Bose–Bose mixture on the sodalite net at filling 1/4 + 1/4

Each site of the infinite sodalite net (the corners and edges of space-filling truncated octahedra) holds any number of bosons a and b, with n = n_a + n_b. A site has 4 neighbours.
H = −Σ_⟨ij⟩ K_ij + Σ u_i, with K_ij = a_i†a_j + ¼b_i†b_j + h.c. and u = 6n_a(n_a − 1) + 6n_b(n_b − 1) + 9n_a n_b.
Bound e, the lowest energy per site at mean density ⟨n_a⟩ = 1/4 and ⟨n_b⟩ = 1/4.

Bounds and percentage ranges are rounded outwards (lower ends down, upper ends up), and the tail's coefficients down. Gaps and other percentages come from the printed numbers.

Anderson's bound writes H as a sum of overlapping cluster Hamiltonians h, each at least its lowest level. A chemical potential handles the density: replacing u by v = u + 2.4n_a − 0.6n_b shifts e by 0.45. Each h conserves N = Σ n, so small N can be diagonalized (levels at or near the minimum are rounded down, to certified floors). For the tail of large N, h is bounded by a sum of one-site floors, since K_ij ≤ κ_i + κ_j with κ = n_a + ¼n_b, and minimizing over the composition gives u ≥ (21/4)n² − 6n. Of the coefficients of n_a and n_b, the lower is used for n.
A bond has h = −K₁₂ + ¼(v₁ + v₂). On |a, b⟩, |ab, 0⟩ (symmetrized) it is [0.45, −5/4; −5/4, 2.7]. For N = 0…2 the lowest levels, with their (N_a, N_b), are 0, −0.4001 (1, 0), −0.381 (0, 2). For whole n the floor is 1.3125n² − 1.9n ≥ 2n − 2.5875 on each end, so h ≥ 2N − 5.175, which is at least 0.825 from N = 3 on. So e ≥ −0.45 + 2 × (−0.4001) ≥ −1.251.

For the star of bonds around a site, let h be 0.53u + 1.16n_a − 0.17n_b at the centre, plus the mean of 0.47u + 0.91n_a − 0.16n_b − 2K over its 4 neighbours. For N = 0…7 the lowest levels, with their (N_a, N_b), are 0, −0.41 (1, 0), −0.5419 (2, 0), −0.538 (0, 3), −0.539 (0, 4), −0.43 (0, 5), 0.616 (1, 5), 1.755 (2, 5). For whole n the floor is 2.7825n² − 4.02n ≥ n − 2.2375 on the centre and 0.61687n² − 0.9775n ≥ n − 1.48752 on each of 4 tips, so h ≥ N − 8.18758, which is at least −0.1876 from N = 8 on. The stars add up to H with u replaced by u + 2.07n_a − 0.33n_b, so e ≥ −0.435 − 0.5419 ≥ −0.977.

Trial states bound e from above. The best Gutzwiller product of one-site states that was found has probabilities P(0), P(1), … ≈ 0.515, 0.470, 0.015, <0.001, … with |⟨a⟩| = 0.44 and |⟨b⟩| = 0.41. From its unrounded amplitudes, on-site energy 0.1519 and hopping −0.9505 give e ≤ −0.798. Products of clusters of 2 sites, holding 1/4 of the bonds, give −0.808. Those of 3 sites, holding 1/3 of the bonds, give −0.812.

In the table, a cluster's bonds first have equal weights within a class, each with its share of its ends. Then each u, n_a, n_b and bond gets its own weight. The chemical potential is optimized for every entry. Sectors up to the listed N are certified one by one, on symmetric states, which hold the lowest level by Perron–Frobenius. Gaps from the reweighted bounds to −0.812 are relative to T = 0.957, the size of the hopping energy in the cluster product.
clusters | sites | N ≤ | states in the largest sector | e ≥ (equal) | e ≥ (reweighted) | gap | seconds
bonds | 2 | 18 | 50 | −1.251 | −1.251 | 46% | 0.4
pairs of adjacent bonds | 3 | 5 | 32 | −1.071 | −1.062 | 26% | 0.1
4-rings | 4 | 6 | 59 | −1.012 | −1.012 | 21% | 0.08
stars | 5 | 8 | 347 | −0.978 | −0.976 | 17% | 0.7

Once averaged over the lattice's symmetries, a state has the same ⟨n⟩, ⟨u⟩ and ⟨K⟩ throughout each class, and reweighting exploits that. The optimum of the equally weighted stars has these uncertified averages:
part | averages | its best share of the class's u or K
α: 1 site of degree 4 | ⟨n⟩ = 0.52, ⟨u⟩ = 0.096 | 0.53
β: 4 sites of degree 1 | ⟨n⟩ = 0.48, ⟨u⟩ = 0.072 | 0.47
4 bonds α–β | ⟨K⟩ = 0.53 | 1.00
After reweighting, ⟨u⟩ = 0.081 on sites and ⟨K⟩ = 0.53 on bonds. Leaving the weights of n or of u unoptimized gives −0.977 or −0.976. With all weights free, also making equivalent sites agree on every P(n) up to n = 4 adds nothing visible. At the reweighted optimum (−0.976) the 5-site cluster has N = 2, 3 and 4 with weights 0.62, 0.25 and 0.13, and P(n) ≈ 0.507, 0.486, 0.007, <0.001, … on a site of degree 4, against 0.514, 0.472, 0.014, <0.001, … in the cluster product. Thus −0.976 ≤ e ≤ −0.812, and the Gutzwiller bound is too high by 1.4% to 19% of T.

With the hopping scaled by s, using reweighted stars:
s | e ≥ | Gutzwiller e ≤
1/4 | −0.224 | −0.167
1/2 | −0.464 | −0.357
3/4 | −0.716 | −0.568
5/4 | −1.243 | −1.042
3/2 | −1.516 | −1.298
2 | −2.076 | −1.834
As e is concave in s, the true hopping energy at s = 1 is at least (−2.076 + 0.812)/1 = −1.264 and at most (−0.812 + 0.224)/0.75 = −0.784.